Barta bounds for the 8hδ level of FeH²⁶⁺ at R = 0.5

An electron in ℝ³ has H = −½Δ − 26/r_A − 1/r_B in atomic units, with A and B fixed 0.5 apart. With ξ = (r_A+r_B)/0.5 and η = (r_B−r_A)/0.5, 8hδ is ρ²e^(2iφ)f(ξ)g(η), in cylindrical ρ and φ, where f has 2 nodes and g has 3 nodes. We enclose its energy E without any integral.

Bounds are rounded outwards (lower ones down, upper ones up). Gaps come from the printed bounds.

For E = −8p², 2r_Ar_B(H−E) acts on fg as the sum of
X = −(ξ²−1)∂² − 6ξ∂ + p²(ξ²−1) − 13.5ξ and Y = −(1−η²)∂² + 6η∂ + p²(1−η²) − 12.5η.
X's third eigenvalue α and Y's fourth β grow with p and cancel at 8hδ, so α + β ≥ 0 at some p proves E ≥ −8p². Barta's inequality, applied between the nodes, keeps them within the ranges of Xf/f and Yg/g for trial functions with the right numbers of nodes. These ratios have poles unless Xf and Yg vanish at the nodes.

From below, take p = 0.847, t = (ξ−1)/(ξ+1) in [0,1), and f = (ξ+1)^(4.97) e^(−0.847ξ)h(t). Then Xf/f has the term (1.694×7.97 − 13.5)ξ ≥ 0.00118, and the rest is −23.3292 − 34.6409t − [t(1−t)²h″ + (3 + 4.552t − 10.94t²)h′]/h. Put h = (t−0.694)(t−0.8141)exp(∫v dt) with v ≈ 2.1886 − 1.0231t, which makes Xf vanish at 0.694 and 0.8141. That makes the rest
−21.8871 − 14.2512t + 26.7587t² − 20.8698t³ + 6.5715t⁴ − 1.0467t⁵,
whose turning and end values are −21.8871 at t = 0, −24.5560 at 0.53, −24.4963 at 0.77 and −24.7246 at 1. Adding the ξ term's 0.00118, α ≥ −24.724.
Put g = (η+0.411)(η−0.201)(η−0.691)exp(∫v dη) with v = ℓ + (η+0.411)(η−0.201)(η−0.691)(−0.001), where ℓ ≈ 1.0423 − 0.0362η + 0.0036η² has the least degree that makes Yg vanish at −0.411, 0.201 and 0.691. Then Yg/g = 0.7174 − 12.5η − 0.7174η² − (1−η²)(1.0504 − 0.0668η + 0.0068η² − 0.0024η³ + (9×10⁻⁵)η⁴ − (8×10⁻⁶)η⁵ + (1×10⁻⁶)η⁶) + 6η(1.0423 − 0.0359η + 0.0041η² − 0.001η³) − (−25.1681 − 6.2007η + 0.2071η² − 0.0235η³ + 0.006η⁴), the last bracket coming from differentiating the factor (η+0.411)(η−0.201)(η−0.691). That is
24.8351 + 0.0212η − 0.0965η² − 0.0165η³ − 0.0053η⁴ − 0.0024η⁵ + (9×10⁻⁵)η⁶ − (8×10⁻⁶)η⁷ + (1×10⁻⁶)η⁸,
whose turning and end values are 24.7310 at η = −1, 24.8362 at 0.11 and 24.7356 at 1. So β ≥ 24.730, α + β ≥ 0.006, and E ≥ −8(0.847)² ≥ −5.740. Here and below, coefficients are shown rounded, but each step and value uses the exact ones.

From above, take p = 0.84, and f = (ξ+1)^(5.035) e^(−0.84ξ)h(t). Then Xf/f has the term (1.68×8.035 − 13.5)ξ ≤ −0.0012, and the rest is −23.5638 − 35.4212t − [t(1−t)²h″ + (3 + 4.71t − 11.07t²)h′]/h. Put h = (t−0.6995)(t−0.8168)exp(∫v dt) with v ≈ 3.2463 − 2.3901t, which makes Xf vanish at 0.6995 and 0.8168. That makes the rest
−25.3410 − 14.8313t + 54.1506t² − 61.7956t³ + 26.9437t⁴ − 5.7128t⁵,
whose turning and end values are −25.3410 at t = 0, −26.5949 at 0.20, −24.8750 at 0.71 and −26.5864 at 1. Adding the ξ term's −0.0012, α ≤ −24.876.
Put g = (η+0.411)(η−0.201)(η−0.691)exp(∫v dη) with v = ℓ + (η+0.411)(η−0.201)(η−0.691)(−0.001), where ℓ ≈ 1.0423 − 0.0362η + 0.0036η² has the least degree that makes Yg vanish at −0.411, 0.201 and 0.691. Then Yg/g = 0.7056 − 12.5η − 0.7056η² − (1−η²)(1.0504 − 0.0668η + 0.0068η² − 0.0024η³ + (9×10⁻⁵)η⁴ − (8×10⁻⁶)η⁵ + (1×10⁻⁶)η⁶) + 6η(1.0423 − 0.0359η + 0.0041η² − 0.001η³) − (−25.1681 − 6.2007η + 0.2071η² − 0.0235η³ + 0.006η⁴)
= 24.8233 + 0.0212η − 0.0847η² − 0.0165η³ − 0.0053η⁴ − 0.0024η⁵ + (9×10⁻⁵)η⁶ − (8×10⁻⁶)η⁷ + (1×10⁻⁶)η⁸,
whose turning and end values are 24.7310 at η = −1, 24.8246 at 0.12 and 24.7356 at 1. So β ≤ 24.825, α + β ≤ −0.051, and E ≤ −8(0.84)² ≤ −5.644.

At p = 0.847, α's floor −24.724 becomes −28.27 with the node 0.694 at 0.684, −73.62 with the node 0.694 at 0.704, −151.16 with the node 0.8141 at 0.8041 and −34.10 with the node 0.8141 at 0.8241. At p = 0.847, β's floor 24.730 becomes 20.93 with the node −0.411 at −0.461, 12.05 with the node −0.411 at −0.361, 11.05 with the node 0.201 at 0.151, 17.18 with the node 0.201 at 0.251, 5.21 with the node 0.691 at 0.641, 13.67 with the node 0.691 at 0.741 and 24.737 without the coefficient −0.001. A floor can rise here because the certificate's numbers were rounded. Without (ξ+1)^(4.97), Xf/f would fall like −8.418ξ and give no bound.

Tuning p, the nodes and the polynomials in the two exponents, of the listed degrees in t and η, gives these bounds on E. It starts from a fit to the finite-difference results below. The slack is how far the floors lie under α and β at the true p.
degrees | lower | upper | gap/(−E) | slack under α, β | time
2, 3 | −5.710 | −5.663 | 0.82% | 0.05, 0.0008 | 0.2 s
2, 4 | −5.710 | −5.663 | 0.82% | 0.05, 7×10⁻⁵ | 0.2 s
3, 5 | −5.7037 | −5.6949 | 0.15% | 0.004, 4×10⁻⁶ | 0.2 s
3, 6 | −5.7037 | −5.6949 | 0.15% | 0.004, <10⁻⁶ | 0.2 s
4, 7 | −5.70330 | −5.70251 | 0.014% | 0.001, <10⁻⁶ | 0.1 s
5, 9 | −5.70315 | −5.70294 | 0.0037% | 0.0002, <10⁻⁶ | 0.2 s
6, 11 | −5.703134 | −5.703106 | 0.00049% | 5×10⁻⁵, <10⁻⁶ | 0.4 s

Finite differences, uncertified, give E ≈ −5.70313 and α = −β ≈ −24.79, with f vanishing at t ≈ 0.696 and 0.815 and g vanishing at η ≈ −0.411, 0.201 and 0.691.